Classical spins with off-diagonal and pseudo-dipolar terms on the kagome lattice, with J₁, Γ₁, J₂ and P₂

The infinite kagome lattice consists of the integer points (x, y) with x and y not both even, with metric R² = x² + xy + y². Each site has a classical unit vector S in three dimensions, and each pair of class 1 has the energy J₁ S·S′ − Γ₁ n_αn_β(S_αS′_β + S_βS′_α) and each pair of class 2 has the energy J₂ S·S′ + P₂(n·S)(n·S′). For the separation (x, y) from S to S′, n is the shortest integer vector along (x + y, −x, −y), and α, β are the axes on which n is not zero.

class | R² | example | pairs per site
1 | 1 | (1,0) to (0,1) | 2
2 | 3 | (−1,0) to (0,1) | 2

Bound the ground-state energy per site, E₀, for (J₁, Γ₁, J₂, P₂) = (−2, −1, 2, −1), (5, 3, 2, −1), (6, 1, −1, 1) and (1, −5, 3, 1).

Decimal bounds are rounded outwards (lower ones down, upper ones up). Gaps come from the printed bounds.

The Luttinger–Tisza method relaxes |S| = 1 on every site to ⟨|S|²⟩ = 1 on average. The energy is then a quadratic form in Fourier modes, so E₀ ≥ min λ(k), where λ is the lowest eigenvalue of Λ = ½ Σ M e^(ik·r), summed over the separations r from one sublattice to another, with M the matrix of a bond S·MS′. Here k·r = ux + vy, and the sublattices are those of (0,1), (1,0) and (1,1). The nonzero upper entries are
Λ(1x,2x) = J₁ cos(u−v) + J₂ cos(u+v) + 4P₂ cos(u+v)
Λ(1x,2y) = Λ(1x,2z) = Λ(1y,2x) = Λ(1z,2x) = −2P₂ cos(u+v)
Λ(1x,3x) = Λ(1y,3y) = J₁ cos u + J₂ cos(u−2v) + P₂ cos(u−2v)
Λ(1x,3y) = Λ(1y,3x) = Γ₁ cos u + P₂ cos(u−2v)
Λ(1x,3z) = Λ(1y,3z) = Λ(1z,3x) = Λ(1z,3y) = −2P₂ cos(u−2v)
Λ(1y,2y) = Λ(1z,2z) = J₁ cos(u−v) + J₂ cos(u+v) + P₂ cos(u+v)
Λ(1y,2z) = Λ(1z,2y) = Γ₁ cos(u−v) + P₂ cos(u+v)
Λ(1z,3z) = J₁ cos u + J₂ cos(u−2v) + 4P₂ cos(u−2v)
Λ(2x,3x) = Λ(2z,3z) = J₁ cos v + J₂ cos(2u−v) + P₂ cos(2u−v)
Λ(2x,3y) = Λ(2y,3x) = Λ(2y,3z) = Λ(2z,3y) = −2P₂ cos(2u−v)
Λ(2x,3z) = Λ(2z,3x) = Γ₁ cos v + P₂ cos(2u−v)
Λ(2y,3y) = J₁ cos v + J₂ cos(2u−v) + 4P₂ cos(2u−v)

Symmetric points of the zone, with some exact eigenvalues, are:
k₁ = (0°, 0°): −J₁ − Γ₁ − J₂ − 9P₂, and eight more
k₂ = (90°, 0°): J₁ − Γ₁ − J₂, 0 (×3), Γ₁ + J₂ − J₁, and four more
k₃ = (−60°, 60°): (J₁ + Γ₁ − 2J₂ − 18P₂)/2, and eight more

For (−2, −1, 2, −1), the largest singular value of M is 3 in class 1 and 4 in class 2, so term by term E₀ ≥ −2·3 − 2·4 = −14.
In floating point, λ = −6.8006, −4.7016, −5.1714 at the symmetric points. The least found is −6.8006, at k₁. A grid of N steps along each reciprocal period misses at most B(2π/N)²/8, where B sums bounds on Λ's second derivatives in those phases. With B = 31/2, the grids N = 8, 64, 8192 (refined only where needed, in interval arithmetic) each have the least λ = −6.80059, and so prove E₀ ≥ −8.0, −6.820, −6.8006, in 0.3 s.
Noncoplanar spins with periods (2,0), (0,2), pointing along [−1429,1399,−1] at (1,0); [−607,1807,−607] at (0,1); [−1,1399,−1429] at (1,1), have energies per site, coupling by coupling, of (−2.91709, −0.05679, 2.91709, −6.40396) and E ≤ −6.4607. So −6.8006 ≤ E₀ ≤ −6.4607. Relative to the size of the upper bound, the gaps were 117% (terms) and 5.3% (Luttinger–Tisza).

For (5, 3, 2, −1), the largest singular value of M is 8 in class 1 and 4 in class 2, so term by term E₀ ≥ −2·8 − 2·4 = −24.
Here λ = −9.7049, −10.3723, −7.5956 at the symmetric points. The least found is −10.3723, at k₂. With B = 18, the grids N = 8, 64, 8192 each have the least λ = −10.37228, and so prove E₀ ≥ −11.8, −10.394, −10.3723, in 0.2 s. The eigenvector at (90°, 0°) would need |S|² = (0, 3/2, 3/2) on the sublattices.
Noncoplanar spins, optimized in the 6-site cell with periods (2,0), (−2,4) (directions not listed), have energies (−4.96918, −2.36345, −0.05780, −2.62571) and E ≤ −10.0161. So −10.3723 ≤ E₀ ≤ −10.0161. The gaps were 140% (terms) and 3.6% (Luttinger–Tisza).

For (6, 1, −1, 1), the largest singular value of M is 7 in class 1 and 5 in class 2, so term by term E₀ ≥ −2·7 − 2·5 = −24.
Here λ = −15, −7.7016, −8.6704 at the symmetric points. The least found is −15, at k₁. With B = 19, the grids N = 8, 64, 8192 each have the least λ = −15, and so prove E₀ ≥ −16.5, −15.023, −15.0001.
Coplanar spins with periods (2,0), (0,2), pointing along [−1,1,0] at (1,0); [1,0,−1] at (0,1); [0,−1,1] at (1,1), have energies (−6, −1, 1, −9) and E = −15. So −15.0001 ≤ E₀ ≤ −15. The gaps were 60% (terms) and 0.00067% (Luttinger–Tisza, all from the grid and rounding).

For (1, −5, 3, 1), the largest singular value of M is 6 in class 1 and 9 in class 2, so term by term E₀ ≥ −2·6 − 2·9 = −30.
Here λ = −9.9022, −10.7016, −14 at the symmetric points. The least found is −14, at k₃. With B = 57/2, the grids N = 8, 64, 8192 have the least λ = −13.4085, −13.9909, −14.0000, and so prove E₀ ≥ −15.7, −14.026, −14.0001, in 0.1 s.
Coplanar spins with periods (2,2), (−2,4), pointing along [−1,1,0] at (1,0), (3,0); [−1,0,1] at (0,1); [0,−1,1] at (1,1), (1,3); [1,0,−1] at (2,1), (0,3); [1,−1,0] at (1,2); [0,1,−1] at (3,1), have energies (1/3, −5/3, −3, −9) and E = −40/3. So −14.0001 ≤ E₀ ≤ −40/3. The gaps were 125% (terms) and 5.0% (Luttinger–Tisza).